The monomer–dimer gas on the bilayer trellis lattice with two types of bond

The infinite bilayer trellis lattice has sites A, B, C and D in each cell (r₁,r₂). With a bare letter meaning cell 0, the bonds of type 1 are the translates of A–A(1,0), A–B, A–C, A–C(−1,0), B–B(1,0), B–D, B–D(−1,0), C–C(1,0), C–D and D–D(1,0); those of type 2 are the translates of A–C(0,−1) and B–D(0,−1). Dimers cover bonds, no two sharing a site, with activity 2z on type 1 and z on type 2, where z = 2. Bound the pressure p = lim (ln Z)/N per site.

Bounds are rounded outwards (lower ones down, upper ones up), and the gaps between them come from the printed numbers.

By Heilmann–Lieb the matching polynomial's roots are real, with squares x ≤ 4×10 = 40, as a path continues along bonds of total weight at most 10. So p is the mean of g(x) = ½ ln(1 + 2x), whose derivatives alternate in sign. By Godsil, ⟨xᵏ⟩ counts closed walks of length 2k on the tree of self-avoiding paths, each outward step weighted by its activity over z.

From any site, the paths of 1, 2, … steps weigh 11, 100, 862, 7232, 59816, and the closed walks of 2, 4, … steps 11, 11² + 5×2×9 + 10 = 221, 11³ + 2×11×100 + 5×2×9² + 10² + 862 = 5303, then 138665 and 3814451.
With four rings of 3 bonds per cell, of total weight 32, the mean first departs from that on the tree of all non-reversing paths at k = 3: 5351 − 6×32/4 = 5303.

For k = 0, 1, …, the moments mₖ = ⟨xᵏ⟩ begin 1, 11, 221, 5303, 138665, 3814451, 108494693, 3159751039. The means of (40 − x)xᵏ begin 29, 219, 3537, 73455, 1732149, 44083347.

A Gauss, Radau or Lobatto rule replaces the spectrum by a few weighted nodes with the same moments up to order K, fixing none, one or both ends of x's range as nodes. The others are the roots of a polynomial that is orthogonal under the weight which vanishes at those ends. The rule integrates a Hermite interpolant of g, whose remainder has one sign, so rules with a node at 0 give lower bounds and the others upper bounds.
K = 1: Lobatto gives (29/40) g(0) + (11/40) g(40), so p ≥ 0.604.
   Gauss gives g(11), so p ≤ 1.568.
K = 2: Radau gives (100/221) g(0) + (121/221) g(221/11), so p ≥ 1.017.
   Radau gives (841/941) g(219/29) + (100/941) g(40) ≈ 1.2419 + 0.2335, so p ≤ 1.476.
K = 3: Lobatto gives 0.3860 g(0) + 0.5686 g(1179/73) + 0.04543 g(40) ≈ 0 + 0.9966 + 0.0998, so p ≥ 1.096.
   Gauss, from the roots of 25x² − 718x + 2373, gives 0.65925 g(3.8106) + 0.34075 g(24.909) ≈ 0.7101 + 0.6693, so p ≤ 1.380.
K = 4: Radau, from the roots of 791x² − 29446x + 210263, gives 0.2909 g(0) + 0.47696 g(9.6337) + 0.23213 g(27.593) ≈ 0 + 0.7176 + 0.4676, so p ≥ 1.185.
   Radau, from the roots of 4551x² − 112966x + 298023, gives 0.5943 g(3.001) + 0.3857 g(21.82) + 0.01998 g(40) ≈ 0.578 + 0.733 + 0.044, so p ≤ 1.355.
K = 5: Lobatto, from the roots of 99341x² − 3320286x + 20304833, gives 0.2623 g(0) + 0.4530 g(8.058) + 0.2759 g(25.36) + 0.008815 g(40) ≈ 0 + 0.643 + 0.544 + 0.019, so p ≥ 1.206.
   Gauss, from the roots of 3823x³ − 174663x² + 1945229x − 3070365, gives 0.47639 g(1.8840) + 0.35525 g(14.595) + 0.16836 g(29.208) ≈ 0.3720 + 0.6053 + 0.3438, so p ≤ 1.322.

Gaps are relative to the last row's midpoint, p ≈ 1.27, and K = 9 is skipped.
K | p ≥ | p ≤ | gap/p
6 | 1.236 | 1.312 | 6.0%
7 | 1.244 | 1.298 | 4.3%
8 | 1.257 | 1.293 | 2.8%
10 | 1.265 | 1.285 | 1.6%
11 | 1.267 | 1.281 | 1.1%
These rules and 11 exact moments took 1 s. The Mayer series begins 11 − 221 + 21212/3 − 277330 ≈ −270469, with growing terms. Over a range of z, K = 8 gives:
z | p ≥ | p ≤
1/2 | 0.7527 | 0.7568
1 | 0.995 | 1.010
2 | 1.257 | 1.293
4 | 1.531 | 1.602
8 | 1.811 | 1.926
20 | 2.188 | 2.370

The covered share of the sites is ρ = ⟨zx/(1 + zx)⟩. Its derivatives in x alternate too, and the rules without the top node are Padé approximants. These are the first few.
ρ ≤ 11z/(1 + 11z) ≤ 0.9566
ρ ≥ 121z/(11 + 221z) ≥ 0.5342
ρ ≤ (275z + 2373z²)/(25 + 718z + 2373z²) ≤ 0.9169
ρ ≥ (8701z + 149095z²)/(791 + 29446z + 210263z²) ≥ 0.6814
ρ ≤ (42053z + 1076410z² + 3070365z³)/(3823 + 174663z + 1945229z² + 3070365z³) ≤ 0.8855
K = 11 gives 0.797 ≤ ρ ≤ 0.837. The Bethe approximation, which ignores rings, gives p ≈ 1.2782, and that is not excluded by the bounds.